Bounds from concavity in the attractive Hubbard model on the zigzag ladder at n = 1

Spin-½ electrons move on an infinite one-dimensional lattice. The bonds are of two types:
  α (first neighbours): j–(j+1), with t = 1
  β (second neighbours): j–(j+2), with t = −1
Each site has four bonds.

  H = −Σ_bonds t T_ij + Σ_sites U d_i,

with T_ij = Σ_σ (c†_iσ c_jσ + h.c.), n_i = n_i↑ + n_i↓ and d_i = n_i↑ n_i↓. Here U = −6. There is n = 1 electron per site, and e is the ground-state energy per site. Let x = −1 be the hopping on the β bonds. What do energy bounds at other values of x prove about w = ⟨∂H/∂x⟩ per site, in any ground state at x = −1?

Bounds on e and w are rounded outwards (lower ones down, upper ones up). Gaps come from the printed numbers.

Here w = −⟨T_ij on β bonds⟩, averaged over equivalent terms. The ground state at x = −1 is a trial state at any other x, so e(x) ≤ e(−1) + (x + 1)w. A lower bound at a larger x therefore limits w from below, and one at a smaller x from above.

Lower bounds come from Anderson's argument. In a symmetry-averaged state equivalent terms have equal means, so one cell of H − μ Σ n_i has the same mean as any cluster operator h with the same total coefficient for each type of term. That mean is at least the lowest level of h over all particle numbers. The coefficients are optimized on the sites 0 1 2 3, and then on 0 1 2 3 4 5 6 7, there with T_ij and S_i·S_j allowed on further pairs (S_i the spin at i), in 11 s a point. Upper bounds are from matrix-product states of bond dimension up to 56. The gap between the two is given relative to the energy that the upper bound gains over uncorrelated sites, filled at random so as to minimize just the on-site terms.

At x = −1, with sites numbered from 1 as listed, the coefficients on four sites, at μ = −3.04, round to
  h = −0.74(T_12 + T_34)/2 − 0.26 T_23 + (T_13 + T_24)/2 − 0.97(d_1 + d_4)/2 − 5.03(d_2 + d_3)/2 + 0.41(n_1 + n_4)/2 + 2.63(n_2 + n_3)/2.
With 0, 1, 2, … electrons the lowest levels are about 0.00, −0.22, −0.79, −0.75, −1.067, −0.90, −1.052, −0.24, 0.08. The proved minimum gives e ≥ −1.0674 − 3.04 ≥ −4.108.

At x = −2, the coefficients on four sites, at μ = −4.7, round to
  h = −0.95(T_12 + T_34)/2 − 0.05 T_23 + 2(T_13 + T_24)/2 − 2.94(d_1 + d_4)/2 − 3.06(d_2 + d_3)/2 + 2.3(n_1 + n_4)/2 + 2.4(n_2 + n_3)/2.
The levels are about 0.00, −0.28, −1.089, −0.80, −1.090, −0.001, 0.52, 2.22, 3.40. The proved minimum gives e ≥ −1.0896 − 4.7 ≥ −5.790.

The table's other lower bounds, including all those on 8 sites, come from separate certificates that are not shown. Unless stated otherwise, what follows uses the better lower bound in each row.
x | lower bound, 4 sites | lower bound, 8 sites | upper bound | uncorrelated sites | gap
−4 | −9.642 | −7.314 | – | – | –
−3 | −7.690 | −5.964 | – | – | –
−2 | −5.790 | −4.701 | −4.491 | −3.000 | 14%
−1.5 | −4.895 | −4.146 | – | – | –
−1 | −4.108 | −3.707 | −3.650 | −3.000 | 8.8%
−0.75 | −3.800 | −3.559 | – | – | –
−0.5 | −3.596 | −3.474 | −3.459 | −3.000 | 3.3%
−0.25 | −3.511 | −3.439 | – | – | –
0 | −3.492 | −3.430 | – | – | –

The chords from x = −1 are:
  to −4: w ≤ (−3.650 + 7.314)/3 ≤ 1.222
  to −3: w ≤ (−3.650 + 5.964)/2 ≤ 1.157
  to −2: w ≤ (−3.650 + 4.701) ≤ 1.051
  to −1.5: w ≤ (−3.650 + 4.146)/0.5 ≤ 0.992
  to −0.75: w ≥ (−3.559 + 3.650)/0.25 ≥ 0.364
  to −0.5: w ≥ (−3.474 + 3.650)/0.5 ≥ 0.352
  to −0.25: w ≥ (−3.439 + 3.650)/0.75 ≥ 0.281
  to 0: w ≥ (−3.430 + 3.650) ≥ 0.220
So 0.364 ≤ w ≤ 0.992, from x = −0.75 and −1.5. The trial state has 0.582 (uncertified). With four sites the range is 0.185 to 1.998.

At x = −2 the best chords go to −1 and −4: w ≥ (−3.707 + 4.491) ≥ 0.784 and w ≤ (−4.491 + 7.314)/2 ≤ 1.412, against 1.014 in the trial state.
At x = −0.5 the best chords go to −0.25 and −0.75: w ≥ (−3.439 + 3.459)/0.25 ≥ 0.080 and w ≤ (−3.459 + 3.559)/0.25 ≤ 0.400, against 0.191 in the trial state.
Thus w falls by at least 0.384 from x = −2 to −0.5. Concavity also fills in the table: e(−0.875) is at least the average of −3.707 and −3.559, so at least −3.633, and at most −3.650 + 0.125 × (0.992) ≤ −3.526.